Testing the harmonic approximation for a rounded linear potential on the line

(a) A particle on the line has H = −d²/dx² + V with V = (1/2)√(1 + x²) − 4/√(1 + x²) (ħ²/2m = 1). E₀ is its lowest energy. Let C be the estimate of E₀ from the harmonic approximation at the minimum of V. Prove or refute the claim E₀ ≥ C.
(b) As in (a), with V = √(1 + x²) − 4/√(1 + x²).
(c) As in (a), with V = 4√(1 + x²) − 4/√(1 + x²).

Bounds are rounded outwards (lower ones down, upper ones up), and in the proof C is rounded towards E₀. Gaps and percentages come from the rounded numbers as printed.

(a) The ground state has no node, so work among even states. Put y = 1/√(1 + x²) ∈ (0, 1], so that y′ = −xy³, x² = 1/y² − 1 and V = 1/(2y) − 4y.

V is least at x = 0, where V ≈ −7/2 + (9/4)x², a 1-dimensional oscillator. So C = −7/2 + (3/2) = −2.

Take ψ = φ = y², so that ψ′/φ = −2xy². Averaging over the normalized φ², ⟨yⁿ⁺²⟩/⟨yⁿ⟩ = (n + 3)/(n + 4) and ⟨y⟩ = 8/(3π) (a ratio of beta functions), so ⟨1/y⟩ = 4/π, ⟨y⟩ = 8/(3π), ⟨y²⟩ = 3/4 and ⟨y⁴⟩ = 5/8. Then
  kinetic = ⟨4y² − 4y⁴⟩ = 3 − 5/2 = 1/2
  potential = ⟨1/(2y) − 4y⟩ = 2/π − 32/(3π) = −26/(3π)
and E₀ ≤ 1/2 − 26/(3π) < −2.258. That is less than C, so the claim is false.

A valid lower bound. For real W(x), integrating ‖ψ′ + Wψ‖² by parts gives H = A†A + U, with A = d/dx + W and U = V + W′ − W². As A†A ≥ 0, E₀ ≥ inf U, and a number lies under U if the difference can be written with no negative term. With W = axy, U = 1/(2y) − a² − 4y + a²y² + ay³, and inf U is largest near a = 1.14. For W = 6xy/5,
  W′ = 6y³/5 and W² = 36/25 − 36y²/25
  U = 1/(2y) − 36/25 − 4y + 36y²/25 + 6y³/5
  y(U + 5/2) = 1/2 + 53y/50 − 4y² + 36y³/25 + 6y⁴/5 = (y − 5/6)²(2/5 + 86y/25 + 6y²/5) + (1/2)(y − 2/3)² + y/225 ≥ 0
so E₀ ≥ −5/2 = −2.5.

So −2.500 ≤ E₀ ≤ −2.258, a gap of 21% of the zero-point energy (1.15). Numerically (uncertified) E₀ ≈ −2.3498. On the same scale the lower bound misses it by 13%, and the upper by 8.0%. C = −2 lies above the numerical E₀ by 30% of that scale.

(b) Put y = 1/√(1 + x²) ∈ (0, 1], so that y′ = −xy³, x² = 1/y² − 1 and V = 1/y − 4y.

V is least at x = 0, where V ≈ −3 + (5/2)x², a 1-dimensional oscillator. So C = −3 + √(5/2) = √10/2 − 3 > −1.42.

Take ψ = φ = y², so that ψ′/φ = −2xy². Averaging over the normalized φ², ⟨yⁿ⁺²⟩/⟨yⁿ⟩ = (n + 3)/(n + 4) and ⟨y⟩ = 8/(3π) (a ratio of beta functions), so ⟨1/y⟩ = 4/π, ⟨y⟩ = 8/(3π), ⟨y²⟩ = 3/4 and ⟨y⁴⟩ = 5/8. Then
  kinetic = ⟨4y² − 4y⁴⟩ = 3 − 5/2 = 1/2
  potential = ⟨1/y − 4y⟩ = 4/π − 32/(3π) = −20/(3π)
and E₀ ≤ 1/2 − 20/(3π) < −1.62. That is less than C, so the claim is false.

A valid lower bound. With W = axy, U = 1/y − a² − 4y + a²y² + ay³, and inf U is largest near a = 1.23. For W = 4xy/3,
  W′ = 4y³/3 and W² = 16/9 − 16y²/9
  U = 1/y − 16/9 − 4y + 16y²/9 + 4y³/3
  y(U + 77/40) = 1 + 53y/360 − 4y² + 16y³/9 + 4y⁴/3 = y(y − 5/6)²(4 + 4y/3) + (47/27)(y − 3/4)² + (1/48 − 7y/360) ≥ 0
so E₀ ≥ −77/40 > −1.93.

So −1.93 ≤ E₀ ≤ −1.62, a gap of 25% of the zero-point energy (1.25). Numerically (uncertified) E₀ ≈ −1.746. On the same scale the lower bound misses it by 15%, and the upper by 10%. C ≈ −1.419 lies above the numerical E₀ by 26% of that scale.

(c) Put y = 1/√(1 + x²) ∈ (0, 1], so that y′ = −xy³, x² = 1/y² − 1 and V = 4/y − 4y.

V is least at x = 0, where V ≈ 4x², a 1-dimensional oscillator. So C = 2.

Take ψ = φ = y³, so that ψ′/φ = −3xy². Averaging over the normalized φ², ⟨yⁿ⁺²⟩/⟨yⁿ⟩ = (n + 5)/(n + 6) and ⟨y⟩ = 128/(45π) (a ratio of beta functions), so ⟨1/y⟩ = 32/(9π), ⟨y⟩ = 128/(45π), ⟨y²⟩ = 5/6 and ⟨y⁴⟩ = 35/48. Then
  kinetic = ⟨9y² − 9y⁴⟩ = 15/2 − 105/16 = 15/16
  potential = ⟨4/y − 4y⟩ = 128/(9π) − 512/(45π) = 128/(45π)
and E₀ ≤ 15/16 + 128/(45π) < 1.85. That is less than C, so the claim is false.

A valid lower bound. With W = axy, U = 4/y − a² − 4y + a²y² + ay³, and inf U is largest near a = 1.69. For W = 5xy/3,
  W′ = 5y³/3 and W² = 25/9 − 25y²/9
  U = 4/y − 25/9 − 4y + 25y²/9 + 5y³/3
  y(U − 38/25) = 4 − 967y/225 − 4y² + 25y³/9 + 5y⁴/3 = y(y − 9/10)²(52/9 + 5y/3) + (101/20)(y − 8/9)² + 4/405 ≥ 0
so E₀ ≥ 38/25 = 1.52.

So 1.52 ≤ E₀ ≤ 1.85, a gap of 19% of the zero-point energy. Numerically (uncertified) E₀ ≈ 1.737. On the same scale the lower bound misses it by 12%, and the upper by 6.5%. C = 2 lies above the numerical E₀ by 15% of that scale.